Quantum free energy of scalar vibrations on the maple-leaf lattice at T = 1/8

The infinite maple-leaf lattice has sites A to F in each cell (r₁,r₂). The bonds are A–B, A–C, A–D, A–E(0,−1), A–F(0,−1), B–C, B–D(−1,0), B–E(−1,0), B–F(0,−1), C–D, C–E(−1,0), C–F, D–E, D–F, E–F and their translates, where a bare letter means cell 0. Each site has one displacement u, with mass 1 and a pinning energy (1/2)u². Bonds have energy ½κ(u − u′)², with κ = 1 on every bond. With ħ and Boltzmann's constant 1, bound W, the excess of the quantum over the classical free energy per mode.

Bounds are rounded outwards (lower ones down, upper ones up), and the gaps between them come from the printed numbers.

W is the mean of g = T ln(sinh y/y), y = 4√x, over the eigenvalues x = ω² of D, the matrix of force constants. As a sum of T ln(1 + x/ν²) over Matsubara frequencies ν, g(x) has derivatives of alternating sign. The largest absolute row sum of D is 11, so x ≤ 11, and pinning gives x ≥ 1.

Summing the squares in a row of Dᵏ gives the diagonal of D²ᵏ.
D²: 6² + 5×1² = 41; D⁴: 41² + 2×11² + 3×10² + 3×2² + 6×1² = 2241.

For k = 0, 1, …, the moments mₖ = ⟨xᵏ⟩ begin 1, 6, 41, 298, 2241, 17226, 134503, 1062858. The means of (11 − x)xᵏ begin 5, 25, 153, 1037, 7425, 54983. Those of (x − 1)xᵏ begin 5, 35, 257, 1943, 14985, 117277, and with both factors 20, 128, 884, 6388.

A Gauss, Radau or Lobatto rule replaces the spectrum by a few weighted nodes with the same moments up to order K, fixing none, one or both ends of x's range as nodes. The others are the roots of a polynomial that is orthogonal under the weight which vanishes at those ends. The rule integrates a Hermite interpolant of g, whose remainder has one sign, so rules with a node at 1 give lower bounds and the others upper bounds.
K = 1: Lobatto gives (1/2) g(1) + (1/2) g(11) ≈ 0.120 + 0.624, so W ≥ 0.744.
   Gauss gives g(6), so W ≤ 0.853.
K = 2: Radau gives (1/6) g(1) + (5/6) g(7) ≈ 0.040 + 0.784, so W ≥ 0.824.
   Radau gives (5/6) g(5) + (1/6) g(11) ≈ 0.6313 + 0.2081, so W ≤ 0.840.
K = 3: Lobatto gives (7/54) g(1) + (500/621) g(32/5) + (3/46) g(11) ≈ 0.03111 + 0.71575 + 0.08142, so W ≥ 0.8282.
   Gauss, from the roots of 5x² − 52x + 107, gives 0.33157 g((26 − √141)/5) + 0.66843 g((26 + √141)/5) ≈ 0.17095 + 0.66151, so W ≤ 0.8325.
K = 4: Radau, from the roots of 5x² − 60x + 163, gives (2/27) g(1) + 0.36253 g((30 − √85)/5) + 0.5634 g((30 + √85)/5) ≈ 0.01778 + 0.24303 + 0.56998, so W ≥ 0.8307.
   Radau, from the roots of 35x² − 340x + 629, gives 0.27595 g((170 − 9√85)/35) + 0.7027 g((170 + 9√85)/35) + (6/281) g(11) ≈ 0.1301 + 0.6751 + 0.0267, so W ≤ 0.8319.
K = 5: Lobatto, from the roots of 81x² − 913x + 2263, gives 0.061705 g(1) + 0.31052 g(3.6803) + 0.61902 g(7.5913) + 0.0087580 g(11) ≈ 0.01481 + 0.19185 + 0.61345 + 0.01093, so W ≥ 0.83104.
   Gauss, from the roots of 24x³ − 371x² + 1684x − 2045, gives 0.178537 g(1.9383) + 0.372478 g(5.4421) + 0.448985 g(8.078) ≈ 0.07049 + 0.29821 + 0.46272, so W ≤ 0.83142.
K = 6: Radau, from the roots of 354x³ − 5991x² + 31064x − 47075, gives 0.03834 g(1) + 0.19977 g(2.6860) + 0.38036 g(6.0376) + 0.38153 g(8.2002) ≈ 0.00920 + 0.09944 + 0.32569 + 0.39693, so W ≥ 0.83126.
   Radau, from the roots of 1766x³ − 26089x² + 112156x − 128725, gives 0.159725 g(1.83076) + 0.3290517 g(5.035654) + 0.508445 g(7.90652) + 0.002778 g(11) ≈ 0.060504 + 0.250424 + 0.516970 + 0.003468, so W ≤ 0.83137.

Gaps are relative to the last row's midpoint, W ≈ 0.831, and K = 9 is skipped.
K | W ≥ | W ≤ | gap/W
6 | 0.83126 | 0.83137 | 0.013%
7 | 0.831284 | 0.831325 | 0.0049%
8 | 0.831304 | 0.831319 | 0.0018%
10 | 0.8313096 | 0.8313115 | 0.00023%
11 | 0.83130997 | 0.83131067 | 8.4×10⁻⁵%
These rules and 20 exact moments took 0.1 s. The Wigner–Kirkwood series begins 2 − 328/45 + 152576/2835 − 84992/175 ≈ −437.1, with growing terms. Over a range of T, K = 8 gives:
T | W ≥ | W ≤
1/2 | 0.420204 | 0.420205
1/4 | 0.639116 | 0.639119
1/8 | 0.831304 | 0.831319
1/16 | 0.970608 | 0.970636
1/32 | 1.061920 | 1.061955

Doubling the mass of every C changes the moments to 1, 11/2, 107/3, 999/4, 21871/12, …, and K = 11 then gives 0.7803954 ≤ W′ ≤ 0.7803978. The reduced isotopic partition-function ratio r per C has ln r = 6(W − W′)/T, so 2.44378 ≤ ln r ≤ 2.44394, where Bigeleisen and Mayer's first-order formula gives 8.00.